Deep tunnelling of CD₃ in ethyl isothiocyanate

The CD₃ group of ethyl isothiocyanate (SMILES CCN=C=S), with the dihedral C–C–N–C near 170°, turns about its C–C bond. In cm⁻¹, on 2π-periodic functions,

H = −3.01 d²/dφ² + V, V = 1263(1 − cos 3φ)/2 + 4(1 − cos 6φ)/2.

V was fitted to MP2/def2-TZVP energies along a relaxed scan, and F = 3.01 comes from the reduced moment of inertia; the rounded numbers define H.

The ground state, of energy E₀, has period 2π/3. The lowest level whose state gains a phase exp(2πi/3) over that angle lies higher by δ. Bound δ without subtracting two energies. All claims are about this model, not about experiment.

Bounds on E₀, δ and the integrals M and R are rounded outwards (lower ones down, upper ones up), but the tabulated q± and ψ± to the nearest. Ratios, percentages and bounds on δ come from the printed numbers.

Put θ = 3φ, let ψ be the ground state, and write M = ∫ψ² dθ and R = ∫ψ⁻² dθ over one period. Write the other state as fψ, with f(θ + 2π) = exp(2πi/3)f(θ). Then δ = min 27.09∫ψ²|f′|²/∫ψ²|f|². Over any period f changes by √3|f|, so by Cauchy–Schwarz 3|f|² ≤ R∫ψ²|f′|², and δ ≥ 81.27/(MR). Since 4·4 < 1263, V rises all the way from θ = 0 to π, and ψ falls. Now try f = 1 + (exp(2πi/3) − 1)t, with t(θ) = R⁻¹∫₀^θ ψ⁻². It has |f|² = 1 − 3t(1 − t), and ψ²t ≤ θ/R up to π, so ∫ψ²|f|² ≥ M − 3π²/R and δ ≤ 81.27/(MR − 3π²).

A rough E₀ is enough. With c = cos θ, exp(3.3c) has local energy 340.4899 − 542.103c + 291.0101c² ≥ 88, which is Barta's lower bound. The state cos^12(θ/2) has ⟨c⟩ = 12/13 and energy 27.09·12²/92 + 1263/26 + 4·25/(13·14) ≈ 42.40 + 48.58 + 0.55. So 88 ≤ E₀ ≤ 91.6.

Start at the barrier top with ψ = 1, ψ′ = 0, and follow ψ″ = qψ, q = (V − E₀)/27.09, into the well. By Sturm's comparison a larger q makes ψ larger. On 8 steps of 22.5°, use q₊ = (max V − 88)/27.09 or q₋ = (min V − 91.6)/27.09, with values of ψ± at each step's end:

θ | V | q₋ | q₊ | ψ₋ | ψ₊
180° to 157.5° | 1263.0 to 1215.5 | 41.49 | 43.37 | 6.31 | 6.68
157.5° to 135° | 1215.5 to 1080.0 | 36.49 | 41.62 | 69.4 | 84.5
135° to 112.5° | 1080.0 to 876.6 | 28.98 | 36.62 | 610 | 940
112.5° to 90° | 876.6 to 635.5 | 20.08 | 29.11 | 3890 | 8290
90° to 67.5° | 635.5 to 393.2 | 11.14 | 20.21 | 16800 | 53200
67.5° to 45° | 393.2 to 187.0 | 3.520 | 11.27 | 46100 | 231000
45° to 22.5° | 187.0 to 48.7 | −1.585 | 3.653 | 77800 | 640000
22.5° to 0° | 48.7 to 0.0 | −3.381 | −1.452 | held | 1090000

The first entries are cosh(6.441π/8) and cosh(6.586π/8). ψ₋ is held constant from the step on which it would turn down, since the true ψ keeps rising. Integrating exactly, M ≤ 2∫ψ₊² ≤ 7.88×10¹¹ and R ≤ 2∫ψ₋⁻² ≤ 0.3107, which already proves δ ≥ 3.31×10⁻¹⁰ cm⁻¹. The table refines the steps, and its starred rows use 91.282 ≤ E₀ ≤ 91.284, from 13 plane waves and a Schur complement.

steps | M | R | δ | upper/lower | time
8 | [8.80×10⁹, 7.88×10¹¹] | [0.3037, 0.3107] | [3.31×10⁻¹⁰, 3.05×10⁻⁸] | 92 | 2 ms
20 | [3.68×10¹⁰, 2.32×10¹¹] | [0.3038, 0.3057] | [1.14×10⁻⁹, 7.27×10⁻⁹] | 6.4 | 3 ms
100 | [7.53×10¹⁰, 1.17×10¹¹] | [0.30406, 0.30474] | [2.27×10⁻⁹, 3.55×10⁻⁹] | 1.56 | 7 ms
500 | [8.66×10¹⁰, 1.02×10¹¹] | [0.30413, 0.30464] | [2.61×10⁻⁹, 3.09×10⁻⁹] | 1.18 | 40 ms
2500 | [8.91×10¹⁰, 9.91×10¹⁰] | [0.30414, 0.30463] | [2.69×10⁻⁹, 3.00×10⁻⁹] | 1.12 | 200 ms
2500* | [8.98×10¹⁰, 9.12×10¹⁰] | [0.3045734, 0.3045816] | [2.925×10⁻⁹, 2.972×10⁻⁹] | 1.016 | 200 ms
20000* | [9.041×10¹⁰, 9.059×10¹⁰] | [0.3045768, 0.3045782] | [2.9454×10⁻⁹, 2.9514×10⁻⁹] | 1.0020 | 1.4 s

At 2500 steps the rough E₀ accounts for 86% of ln(upper/lower). In the end E₀ is known to 0.002 cm⁻¹ and δ to 6.0×10⁻¹², or 0.20% of itself; subtraction would need both levels to 14 digits (uncertified, it gives 2.9483×10⁻⁹). Half a tunnelling period of the CD₃ group in ethyl isothiocyanate is about 0.0057 s. Mathieu's deep-well formula 162.54·√(2/π)·s^(3/4)·exp(−4√s), with s = 1263/27.09 ≈ 46.6224 and the term 4(1 − cos 6φ)/2 ignored, gives 3.18×10⁻⁹, or 1.08 times the lower bound.

Gaps and ratios use the printed bounds unless stated. Intermediate decimals and uncertified values are each rounded from full precision. The final bounds are the row with 20000 steps, and the worked staircase is the first row.